Energy bounds for the spin-½ transverse-field Ising chain with Fibonacci bonds

An infinite chain has spins Sₙ of length ½ (ħ = 1). A bond of type A adds −0.5 SˣₙSˣₙ₊₁ to H, and one of type B adds −SˣₙSˣₙ₊₁. Each site adds −0.5 Sᶻₙ. The letters are those of the infinite word that A → AB, B → A generates. Bound the ground-state energy per site, e.

Bounds are rounded outwards (lower ones down, upper ones up). Gaps come from the printed bounds.

The word begins ABAABABAABAABABAABABAABA. The letter counts transform by [[1, 1], [1, 0]], with leading eigenvalue (1 + √5)/2, so A and B have frequencies (−1 + √5)/2 and (3 − √5)/2. Counting longer words in the substituted ones gives theirs likewise. Share each term equally among the windows of three spins that hold it. H is the sum of the windows' operators, so e is at least the mean of their lowest levels.

bonds | frequency | operator | lowest level
AA | −2 + √5 | −0.25 Sˣ₁Sˣ₂ − 0.25 Sˣ₂Sˣ₃ − (1/6) Sᶻ₁ − (1/6) Sᶻ₂ − (1/6) Sᶻ₃ | −0.2733
AB | (3 − √5)/2 | −0.25 Sˣ₁Sˣ₂ − 0.5 Sˣ₂Sˣ₃ − (1/6) Sᶻ₁ − (1/6) Sᶻ₂ − (1/6) Sᶻ₃ | −0.3051
BA | (3 − √5)/2 | −0.5 Sˣ₁Sˣ₂ − 0.25 Sˣ₂Sˣ₃ − (1/6) Sᶻ₁ − (1/6) Sᶻ₂ − (1/6) Sᶻ₃ | −0.3051

So e ≥ −0.2976.

On four spins equal shares give −0.2935. Shares may depend on the word, if they still add up along the chain. These optimized and rounded ones do better:

bonds | frequency | operator | lowest level
AAB | −2 + √5 | −0.12 Sˣ₁Sˣ₂ − 0.28 Sˣ₂Sˣ₃ − 0.32 Sˣ₃Sˣ₄ − 0.24 Sᶻ₂ − 0.26 Sᶻ₃ − 0.06 Sᶻ₄ | −0.3149
ABA | (3 − √5)/2 | −0.1 Sˣ₁Sˣ₂ − 0.36 Sˣ₂Sˣ₃ − 0.1 Sˣ₃Sˣ₄ − 0.02 Sᶻ₁ − 0.18 Sᶻ₂ − 0.18 Sᶻ₃ − 0.02 Sᶻ₄ | −0.2296
BAA | −2 + √5 | −0.32 Sˣ₁Sˣ₂ − 0.28 Sˣ₂Sˣ₃ − 0.12 Sˣ₃Sˣ₄ − 0.06 Sᶻ₁ − 0.26 Sᶻ₂ − 0.22 Sᶻ₃ | −0.3060
BAB | (7 − 3√5)/2 | −0.32 Sˣ₁Sˣ₂ − 0.3 Sˣ₂Sˣ₃ − 0.32 Sˣ₃Sˣ₄ − 0.06 Sᶻ₁ − 0.24 Sᶻ₂ − 0.24 Sᶻ₃ − 0.06 Sᶻ₄ | −0.3567

So e ≥ −0.2864.

From above, cut the chain into blocks in symmetrized ground states, so that cut bonds average to zero. For example, open blocks have ground energies −0.515 for A, −0.559 for B, −1.092 for AAB, −1.093 for ABA and −1.137 for BAB. Optimized cuts give e ≤ −0.272 for blocks of up to 2 spins, −0.2783 for 4, −0.2800 for 6, −0.2812 for 8, −0.2817 for 10, −0.2820 for 12 and −0.2822 for 14. With up to six, the main blocks are BAAB (59% of the spins), ABABA (27%) and BABA (14%). After 15 substitutions A and B become blocks of 1597 and 987 spins that tile the chain with the frequencies of A and B. On them, matrix-product states of bond dimension 16 have energies of at most −452.90 and −279.93, so the mean energy over the mean length gives e ≤ −0.28360.

In the optimized lower bounds below, each window may pass to the next any operator on their common spins, which can beat the shares printed above. A gap is the distance to −0.28360, as a fraction of |e| ≈ 0.28360.

spins | words | equal shares | gap | optimized | gap | time
3 | 3 | −0.2976 | 4.9% | −0.2904 | 2.4% | 0.1 s
4 | 4 | −0.2935 | 3.5% | −0.2862 | 0.92% | 0.2 s
5 | 5 | −0.2913 | 2.7% | −0.2849 | 0.46% | 0.4 s
6 | 6 | −0.2898 | 2.2% | −0.28417 | 0.20% | 2 s

Hence −0.28417 ≤ e ≤ −0.28360. The lower bound comes from the optimized windows of six spins in this table, by a separate certificate that is not printed.